Vibrational levels v = 0 to 4 of ²³Na¹⁹⁷Au

The ¹Σ⁺ state of ²³Na¹⁹⁷Au, not rotating, is modelled in cm⁻¹ on the whole line by

H = −0.9908 d²/dx² + V, V = 15010y² − 200y³ + 2600y⁴ + 1400y⁵ + 300y⁶, y = 1 − e⁻ˣ < 1.

Here x = 1.1(r − 2.574) for a bond length r in Å, and the reduced mass 20.587 u gives the kinetic coefficient K = 0.9908. V was fitted to CCSD(T)/def2-TZVPP energies from 2.31 to 3.06 Å (rms error 0.1 cm⁻¹ about its unrounded minimum) and made to keep a single well outside that range; the rounded numbers define H.

Enclose the eigenvalues E₀ < … < E₄. Could a single Morse curve have these 5 levels? All claims are about this model, not about experiment.

Bounds, including derived ones and any figure marked "at least", are rounded outwards (lower ones down, upper ones up). Unless stated otherwise, widths and differences come from the printed numbers.

A lower bound on E₄ from a trial function needs one on E₅ first. The Morse curve M = 15200y² − 5 lies under V, since V − M ≈ 5 − 190y² − 200y³ + 2600y⁴ + 1400y⁵ + 300y⁶ is never negative for y ≤ 1 (Sturm's theorem). Its levels, 245.4397(v + ½) − 0.9908(v + ½)² − 5, are lower bounds by the min–max principle: E₀ ≥ 117.4, E₁ ≥ 360.9, E₂ ≥ 602.4, E₃ ≥ 841.9, E₄ ≥ 1079.4 and E₅ ≥ 1314.9.

As trial functions take φ_v = exp(−(123.28 − v)x − 123.8e⁻ˣ) L_v^(246.56 − 2v)(247.6e⁻ˣ), with L a Laguerre polynomial. They are the eigenfunctions of a Morse curve close to 15185(y − 0.000162)², and their mean energies ε and variances σ² are rational. Kato's inequalities, ε − σ²/(β − ε) ≤ E_v ≤ ε + σ²/(ε − α) for E_(v−1) ≤ α < ε < β ≤ E_(v+1), pass each level's best bound so far to its neighbour. Going down, the first step is 1082.46497 − 4.4744/(1314.9 − 1082.46497) for E₄. Going up from E₀ ≤ 121.8282, the first step is 364.22448 + 0.7390/242.39628 for E₁.

v | ε | σ² | lower | upper
0 | 121.82818 | 0.4825 | 121.8261 | 121.8282
1 | 364.22448 | 0.7390 | 364.2214 | 364.2276
2 | 605.12344 | 1.292 | 605.1180 | 605.1289
3 | 844.53404 | 2.116 | 844.5251 | 844.5429
4 | 1082.46497 | 4.4744 | 1082.4457 | 1082.4838

Lehmann's method uses all functions at once: if (H − λ)(H − 1314.9) is negative on a j-dimensional space, at least j levels lie between λ and 1314.9, and as at most 5 lie below that, E_(5−j) > λ. Take exp(−(119.28 + k)x − 123.8e⁻ˣ) for k = 0, …, N − 1, which span φ₀ to φ₄ at N = 5. With Ritz values from above, the widths, in parts per million of the fundamental (242.4 cm⁻¹), are as follows. The first row is the table above, and the others are taken before rounding. Only the first row's time includes optimizing the exponents.

functions | E₀ | E₁ | E₂ | E₃ | E₄ | time
one each | 8.7 | 26 | 45 | 73 | 160 | 600 ms
N = 5 | 0.037 | 0.98 | 4.0 | 14 | 75 | 6 ms
N = 9 | <0.001 | <0.001 | <0.001 | 0.0023 | 4.1 | 10 ms
N = 13 | <0.001 | <0.001 | <0.001 | <0.001 | <0.001 | 20 ms

Combining the same 5 functions divides the width by 240 for E₀, and by 2.1 for E₄. To these digits no ε falls below its level, though only that of φ₀ is an upper bound in general. The best of these enclosures for ²³Na¹⁹⁷Au, rounded outwards, are:

v | E_v | E_v − 2E_(v−1) + E_(v−2)
0 | [121.82722, 121.82723] | –
1 | [364.22325, 364.22326] | –
2 | [605.12318, 605.12319] | [−1.49612, −1.49608]
3 | [844.53343, 844.53344] | [−1.48970, −1.48966]
4 | [1082.45982, 1082.45983] | [−1.48388, −1.48384]

A Morse spectrum has equal second differences, so these levels are not one. Extrapolating it from the lowest three gives 6E₂ − 8E₁ + 3E₀ for v = 4. That lies in [1082.43466, 1082.43483], and is too low by at least 0.024 cm⁻¹.

Gaps and ratios use the printed bounds unless stated. Intermediate decimals and uncertified values are each rounded from full precision.